Order of two Bloch levels at Γ in a rhombohedral lattice with space group R3̄c

A particle in the infinite continuum has H = −∇² + V, with

V = −0.8 C₁ + 0.6 C₂
C₁ = cos(x − 2z) + cos(y + 2z) + cos(x − y + 2z)
C₂ = [sin(2x − y) − sin(x − 2y) − sin(x + y)] sin 3z

The coordinates are the phases bᵢ·r of the conventional cell's reciprocal basis, so ∇² = ∂x² + ∂x∂y + ∂y² + 0.25∂z², with energies in units of ħ²b₁²/2m. Reciprocal vectors G = (h, j, l) have integer entries with j + l − h divisible by 3, and |G|² = h² + hj + j² + 0.25l².

At Bloch vector k = (0, 0, 0), sector A is odd under (x, y, z) → (−x + y, y, z + π) and (y, −x + y, −z). Sector B is even under (−x + y, y, z + π), and odd under (−x, −y, −z). Bound their lowest levels, E_A and E_B, and Δ = E_B − E_A.

Bounds are rounded outwards (lower ones down, upper ones up), and each term in a sum's upper bound is rounded up. Percentages, and bounds on Δ for this V, come from the printed numbers.

Term by term V ≥ −(0.8×3 + 0.6×3) = −4.2, and subdividing the cell proves V ≥ v = −2.41.

Sector A has symmetrized waves of kinetic energy 1.25, 2.25, 3, …, of which six are needed.

function | kinetic energy t | mean square
f₁ = sin(x + z) − sin(y − z) − sin(x − y − z) | 1.25 | 3/2
f₂ = sin 3z | 2.25 | 1/2
f₃ = sin(2x − z) − sin(2y + z) − sin(2x − 2y + z) | 4.25 | 3/2
f₄ = [cos(2x − y) + cos(x − 2y) + cos(x + y)] sin 3z | 5.25 | 3/4
f₅ = sin(3x − 2y + 2z) + sin(3x − y − 2z) − sin(2x − 3y + 2z) − sin(2x + y − 2z) − sin(x − 3y − 2z) − sin(x + 2y + 2z) | 8 | 3
f₆ = sin(3x − 2y − 4z) + sin(3x − y + 4z) − sin(2x − 3y − 4z) − sin(2x + y + 4z) − sin(x − 3y + 4z) − sin(x + 2y − 4z) | 11 | 3

C₁f₁ = −f₁ + (3/2) f₂ + (1/2) f₃ + f₄
C₂f₁ = (1/4) f₅ − (1/4) f₆
Vf₁ = 0.8 f₁ − 1.2 f₂ − 0.4 f₃ − 0.8 f₄ + 0.15 f₅ − 0.15 f₆

So f₁ has energy θ = 1.25 + 0.8 = 2.05, and squared couplings (after normalization) w₂ = 1.2²/3 = 0.48, w₃ = 0.4² = 0.16, w₄ = 0.8²/2 = 0.32, w₅ = 0.15²×2 = 0.045 and w₆ = 0.15²×2 = 0.045. Orthogonal to f₁, H ≥ t + v ≥ 2.25 − 2.41 = −0.16. By the Schur complement, any E below −0.16 with Σ w/(t + v − E) ≤ θ − E is a lower bound. At E = −0.38 the sum is 0.48/0.22 + 0.16/2.22 + 0.32/3.22 + 0.045/5.97 + 0.045/8.97 ≤ 2.182 + 0.073 + 0.100 + 0.008 + 0.006 = 2.369, and θ − E = 2.43, so E_A ≥ −0.38. Temple's inequality gives nothing from f₁, since −0.16, the bound on the sector's second level, doesn't exceed θ. V averages 0 in f₂, so f₁ + u f₂ has energy (2.05 − 0.8 u + 0.75 u²)/(1 + (1/3) u²), and u = 1.5 gives E_A ≤ 1.45.

Sector B starts at t = 1.25, 2, 2, …, of which 16 are needed.

function | t | mean square
g₁ = sin(x + z) + sin(x − y − z) | 1.25 | 1
g₂ = sin(x − 2z) − sin(x − y + 2z) | 2 | 1
g₃ = sin(y + 2z) | 2 | 1/2
g₄ = sin(2x − z) + sin(2x − 2y + z) | 4.25 | 1
g₅ = sin(2x + 2z) − sin(2x − 2y − 2z) | 5 | 1
g₆ = sin(x + 4z) − sin(x − y − 4z) | 5 | 1
g₇ = sin(2y − 2z) | 5 | 1/2
g₈ = sin(y − 4z) | 5 | 1/2
g₉ = sin(2x − y) cos 3z | 5.25 | 1/4
g₁₀ = sin(x − 2y − 3z) + sin(x + y + 3z) | 5.25 | 1
g₁₁ = sin(3x − 2y + 2z) − sin(3x − y − 2z) | 8 | 1
g₁₂ = sin(2x − 3y + 2z) − sin(2x + y − 2z) | 8 | 1
g₁₃ = sin(2x − 4z) − sin(2x − 2y + 4z) | 8 | 1
g₁₄ = sin(2y + 4z) | 8 | 1/2
g₁₅ = sin(3x − 2y − 4z) − sin(3x − y + 4z) | 11 | 1
g₁₆ = sin(2x − 3y − 4z) − sin(2x + y + 4z) | 11 | 1

C₁g₁ = (1/2) g₁ + (1/2) g₄ + g₉ + (1/2) g₁₀
C₂g₁ = −(1/4) g₂ − (1/2) g₃ + (1/4) g₅ + (1/4) g₆ + (1/2) g₇ + (1/2) g₈ − (1/4) g₁₁ + (1/4) g₁₂ − (1/4) g₁₃ − (1/2) g₁₄ + (1/4) g₁₅ − (1/4) g₁₆
Vg₁ = −0.4 g₁ − 0.15 g₂ − 0.3 g₃ − 0.4 g₄ + 0.15 g₅ + 0.15 g₆ + 0.3 g₇ + 0.3 g₈ − 0.8 g₉ − 0.4 g₁₀ − 0.15 g₁₁ + 0.15 g₁₂ − 0.15 g₁₃ − 0.3 g₁₄ + 0.15 g₁₅ − 0.15 g₁₆

Here θ = 1.25 − 0.4 = 0.85, and w₂ = 0.15² = 0.0225, w₃ = 0.3²/2 = 0.045, w₄ = 0.4² = 0.16, w₅ = 0.15² = 0.0225, w₆ = 0.15² = 0.0225, w₇ = 0.3²/2 = 0.045, w₈ = 0.3²/2 = 0.045, w₉ = 0.8²/4 = 0.16, w₁₀ = 0.4² = 0.16, w₁₁ = 0.15² = 0.0225, w₁₂ = 0.15² = 0.0225, w₁₃ = 0.15² = 0.0225, w₁₄ = 0.3²/2 = 0.045, w₁₅ = 0.15² = 0.0225 and w₁₆ = 0.15² = 0.0225. E must stay below 2 − 2.41 = −0.41. At E = −0.48 the sum is 0.0675/0.07 + 0.16/2.32 + 0.135/3.07 + 0.32/3.32 + 0.1125/6.07 + 0.045/9.07 ≤ 0.965 + 0.069 + 0.044 + 0.097 + 0.019 + 0.005 = 1.199, and θ − E = 1.33, so E_B ≥ −0.48. Temple fails, as −0.41 ≤ θ. V averages 0 in g₃, so g₁ + u g₃ has energy (0.85 − 0.3 u + u²)/(1 + 0.5 u²), and u = 0.25 gives E_B ≤ 0.82.

So far −1.93 ≤ Δ ≤ 1.2, which leaves the order open. Now let P project on a sector's n functions of least kinetic energy, listed above or not. Ritz's upper bound ignores the rest. Schur's lower bound keeps the couplings to them, but lowers V to −2.41 among them. Aronszajn's lowers W = V + 2.41 ≥ 0 to WP(PWP)⁻¹PW, and also bounds the second level, which Temple's inequality needs.

sector | n | Ritz (upper) | Schur | Aronszajn | Temple | (upper − best lower)/splitting | time
A | 1 | 2.05 | −0.38 | −0.23 | no bound | 361% | 4 ms
A | 3 | 1.38 | 1.10 | 1.13 | 0.22 | 40% | 4 ms
A | 7 | 1.285 | 1.253 | 1.254 | 1.124 | 4.9% | 4 ms
A | 17 | 1.26360 | 1.26306 | 1.26307 | 1.25757 | 0.084% | 5 ms
A | 38 | 1.2631486 | 1.2631459 | 1.2631459 | 1.2630860 | 0.00043% | 6 ms
B | 1 | 0.85 | −0.48 | −0.44 | no bound | 204% | 4 ms
B | 3 | 0.80 | 0.26 | 0.41 | no bound | 62% | 4 ms
B | 9 | 0.74 | 0.54 | 0.56 | 0.01 | 28% | 5 ms
B | 21 | 0.6375 | 0.6291 | 0.6294 | 0.5623 | 1.3% | 6 ms
B | 47 | 0.63129 | 0.63098 | 0.63099 | 0.62608 | 0.047% | 10 ms
B | 105 | 0.6310284 | 0.6310265 | 0.6310266 | 0.6309746 | 0.00028% | 27 ms

Hence −0.6321220 ≤ Δ ≤ −0.6321175, and B is lower. Among all the levels at this k (uncertified), E_A is band 7 and E_B is shared by bands 3 and 4.

First-order perturbation theory gives Δ = −1.2. Second order gives 2.05 − 0.48/1 − 0.16/3 − 0.32/4 − 0.045/6.75 − 0.045/9.75 ≈ 1.425 for A, which is provably too high, by about 26% of |Δ|. For B it gives 0.85 − 0.0675/0.75 − 0.16/3 − 0.135/3.75 − 0.32/4 − 0.1125/6.75 − 0.045/9.75 ≈ 0.569, which is provably too low, by about 9.8% of |Δ|.

By Hellmann–Feynman, ⟨C⟩ is a level's slope in that term's amplitude. The means in the converged states are uncertified, and the last column is proved.

term | mean in f₁ | in state A | in g₁ | in state B | Δ without the term
C₁ | −1 | 0.57 | 1/2 | 0.77 | [−0.129, −0.128]
C₂ | 0 | −0.26 | 0 | −0.30 | [−0.616, −0.615]